A particle on a square with two leads

A particle hops with amplitude −1 along the bonds 1–2, 1–4, 2–3, 3–4, and along semi-infinite chains: one at site 1 and one at site 3. The graph's sites have energies ε, and the chains' sites 0. Is the bottom of the spectrum, E₀, a bound state below the band edge −2?
  (a) ε = (1, 0, 0, 0)
  (b) ε = (1, 2, 0, 0)
  (c) ε = (0, 0, 0, 0)
  (d) ε = (0, 0, 0, 1)

Bounds are rounded outwards (lower ones down, upper ones up). Percentages come from the rounded numbers as printed.

(a) No hopping is positive, so for any positive ψ, H minus the ratios Hψ/ψ is a sum of squares. The least ratio is therefore a lower bound, even if ψ is not normalizable. Let ψ change by a factor x with each step out along a chain, where the ratio is then −x − 1/x. With x = 2/3 and ψ = (5, 6, 8, 6), Hψ on the graph is
  5 − 6 − 6 − 10/3 = −31/3, −5 − 8 = −13, −6 − 6 − 16/3 = −52/3, −5 − 8 = −13
The least ratio is −13/6 there and −13/6 outside, so E₀ ≥ −13/6 ≥ −2.1667.

For an upper bound, take x = 2/3 and ψ = (4, 5, 7, 5). A chain at site i has the amplitudes ψᵢx, ψᵢx², …, which add ψᵢ²x²/(1 − x²) to the squared norm and −2ψᵢ²x/(1 − x²) to the energy. Over the chains Σψᵢ² = 65, so ⟨H⟩ = [−2(20 + 20 + 35 + 35) + 16 − 65·(12/5)]/[115 + 65·(4/5)] = −360/167 ≤ −2.1556. As that is below −2, the particle binds.

Hence −2.1667 ≤ E₀ ≤ −2.1556, a gap of 7.1% of the trial state's binding energy (2.1556 − 2 = 0.1556). Numerically (uncertified) E₀ ≈ −2.1563, so the lower bound has 94% of the slack.

(b) With x = 6/7 and ψ = (7, 5, 13, 10), Hψ is
  7 − 5 − 10 − 6 = −14, 10 − 7 − 13 = −10, −5 − 10 − 78/7 = −183/7, −7 − 13 = −20
The least ratio is −183/91 there and −85/42 outside, so E₀ ≥ −85/42 ≥ −2.0239.

For an upper bound, take x = 7/8 and ψ = (3, 2, 5, 4). Over the chains Σψᵢ² = 34, so ⟨H⟩ = [−2(6 + 12 + 10 + 20) + 9 + 8 − 34·(112/15)]/[54 + 34·(49/15)] = −4993/2476 ≤ −2.0165. As that is below −2, the particle binds.

Hence −2.0239 ≤ E₀ ≤ −2.0165, a gap of 45% of the trial state's binding energy (2.0165 − 2 = 0.0165). Numerically E₀ ≈ −2.01753, so the lower bound has 86% of the slack.

(c) With x = 7/12 and ψ = (22, 19, 22, 19), Hψ is
  −19 − 19 − 77/6 = −305/6, −22 − 22 = −44, −19 − 19 − 77/6 = −305/6, −22 − 22 = −44
The least ratio is −44/19 there and −193/84 outside, so E₀ ≥ −44/19 ≥ −2.3158.

For an upper bound, take x = 4/7 and ψ = (7, 6, 7, 6). Over the chains Σψᵢ² = 98, so ⟨H⟩ = [−2(42 + 42 + 42 + 42) − 98·(56/33)]/[170 + 98·(16/33)] = −224/97 ≤ −2.3092. As that is below −2, the particle binds.

Hence −2.3158 ≤ E₀ ≤ −2.3092, a gap of 2.1% of the trial state's binding energy (2.3092 − 2 = 0.3092). Numerically E₀ ≈ −2.30940, so the lower bound has 97% of the slack.

(d) With x = 2/3 and ψ = (24, 22, 24, 15), Hψ is
  −22 − 15 − 16 = −53, −24 − 24 = −48, −22 − 15 − 16 = −53, 15 − 24 − 24 = −33
The least ratio is −53/24 there and −13/6 outside, so E₀ ≥ −53/24 ≥ −2.2084.

For an upper bound, take x = 2/3 and ψ = (8, 7, 8, 5). Over the chains Σψᵢ² = 128, so ⟨H⟩ = [−2(56 + 40 + 56 + 40) + 25 − 128·(12/5)]/[202 + 128·(4/5)] = −3331/1522 ≤ −2.1885. As that is below −2, the particle binds.

Hence −2.2084 ≤ E₀ ≤ −2.1885, a gap of 11% of the trial state's binding energy (2.1885 − 2 = 0.1885). Numerically E₀ ≈ −2.1896, so the lower bound has 94% of the slack.